The Hartree–Fock weight in SF, from energy moments

SF has a bond of 1.61 Å, with z pointing from S to F. Ĥ is the Coulomb Hamiltonian of 9 electrons (16 more are frozen) in 9 orbitals: 2π⁴ 7σ² 3π³ of Hartree–Fock (ROHF) in cc-pVTZ, and the 4 virtual combinations with the largest summed exchange integrals with them. Its rounded integrals define a finite-basis problem, not the continuum one. Energies are in mEh, with totals counted from E(ROHF) = −496.961 Eh. The spin-averaged Fock levels are 2π −707/−695, 7σ −661 (53% on F), 3π −397/−224, 4π 3191/3267 and 1δ 5772. Percentages are uncertified weights of orbitals on atoms and, below, of vectors in excitations i → a of the ROHF determinant (only the largest are listed).

ψ is the lowest of 2212 ²B₂ states (in C₂v), with energy E₀. Bound w = |⟨Φ|ψ⟩|², for the ROHF determinant Φ, from its Lanczos coefficients a_k (diagonal) and b_k, which encode its energy moments, and a sharp floor under the second level. Bounds are rounded outwards. Widths are taken from the printed bounds; other table entries, intermediate steps and diagnostics use unrounded values.

As exceptions, (V/D)², the share of the variance and the share of the slack come from the printed numbers.

The second ²B₂ level (99% 2π → 3π), rounded down, is β = 342. A verified Cholesky factorization of Ĥ − β plus a rank-one term proves that only ψ lies below it (this step needs the whole matrix, and is not timed below). So w is Φ's whole weight below 342. These are the heaviest excitations in ψ, each with the norm V and mean energy D of its part of ĤΦ, and the first-order weight (V/D)² (all uncertified):
excitation | coupling V | energy D | (V/D)² | weight in ψ
2π² → 4π² | 423 | 7180 | 0.0035 | 0.0034
2π² → 1δ² | 386 | 11993 | 0.0010 | 0.0010
2π 3π → 4π² | 166 | 7143 | 0.00054 | 0.00056
2π² → 3π 4π | 84 | 3868 | 0.00047 | 0.00044
2π → 4π | 41 | 3159 | 0.00017 | 0.00017

Their V² make up 92% of the variance, b₁² = 628.71². With a₁ = 0, Cantelli's inequality gives w ≥ 342²/(342² + 628.71²) ≈ 0.228. Next, a₂ = 9248.56, so the Ritz values are 4624.28 ∓ √(4624.28² + 628.71²) = −42.54 and 9291.10. As E₀ is below the first, averaging (Ĥ − 9291.10)² in Φ gives w ≤ (628.71² + 9291.10²)/9333.64² ≈ 0.996 (Gauss). For the other side, the pivots of the Lanczos matrix minus β start from d₁ = −342, with d₂ = 9248.56 − 342 + 628.71²/342 = 10062.3. Closing the chain with a* = β + b₂²/d₂ = 342 + 2607.08²/10062.3 = 1017.5 makes β an eigenvalue, with the levels −117.1, 342 and 10041.2 (Gauss–Radau) and the lowest eigenvector (1, −0.1863, 0.4280). No spectrum with these moments has less weight below β (Chebyshev–Markov–Stieltjes), so w ≥ 1/(1 + 0.1863² + 0.4280²) ≈ 0.821.

Repeating this for 10 steps (48 ms to find a_k and b_k), the lowest levels also enclose E₀ (Lehmann, Ritz). The last column uses the uncertified w = 0.993994:
k | a_k | b_k | d_k | a* | E₀ ≥ | E₀ ≤ | w ≥ | w ≤ | width/(1 − w)
1 | 0 | 629 | −342 | −814 | −1155.8 | 0 | 0.228 | 1 | 130
2 | 9249 | 2607 | 10062 | 1017 | −117.2 | −42.5 | 0.821 | 0.996 | 29
3 | 9782 | 2889 | 8765 | 1294 | −53.2 | −45.9 | 0.973 | 0.995 | 3.7
4 | 15561 | 7729 | 14267 | 4529 | −47.9 | −46.1 | 0.9889 | 0.9943 | 0.90
5 | 11404 | 4668 | 6875 | 3512 | −46.85 | −46.27 | 0.9921 | 0.9942 | 0.35
6 | 15850 | 4382 | 12338 | 1898 | −46.389 | −46.302 | 0.99376 | 0.99409 | 0.055
7 | 12983 | 9877 | 11084 | 9144 | −46.346 | −46.305 | 0.99392 | 0.99409 | 0.028
8 | 18184 | 9963 | 9040 | 11323 | −46.334 | −46.308 | 0.99397 | 0.99408 | 0.018
9 | 16014 | 6717 | 4691 | 9960 | −46.331 | −46.314 | 0.993987 | 0.994066 | 0.013
10 | 14775 | 8575 | 4815 | 15612 | −46.330 | −46.319 | 0.993991 | 0.994047 | 0.0093

At k = 3, 95% of the slack is in the lower bound, whose spectrum puts 0.022 at 342. The true second level has 9.7×10⁻⁵, and the heaviest excited levels have 0.00071 at 7085 (33% 2π² → 4π²), 0.0011 at 7093 (37% 2π² → 4π²) and 0.00098 at 7254 (60% 2π³ → 3π 4π²), uncertified. Lowering β to 148 or 31 would leave w ≥ 0.919 or 0.663. Knowing E₀ = −46.33 would give Eckart's w ≥ 342/388.33 ≈ 0.880, and Gordon's w ≤ 1/(1 + (46.33/628.71)²) ≈ 0.995, and then [0.9849, 0.9942] at k = 2, [0.99316, 0.99410] at k = 3 and [0.99366, 0.99406] at k = 4.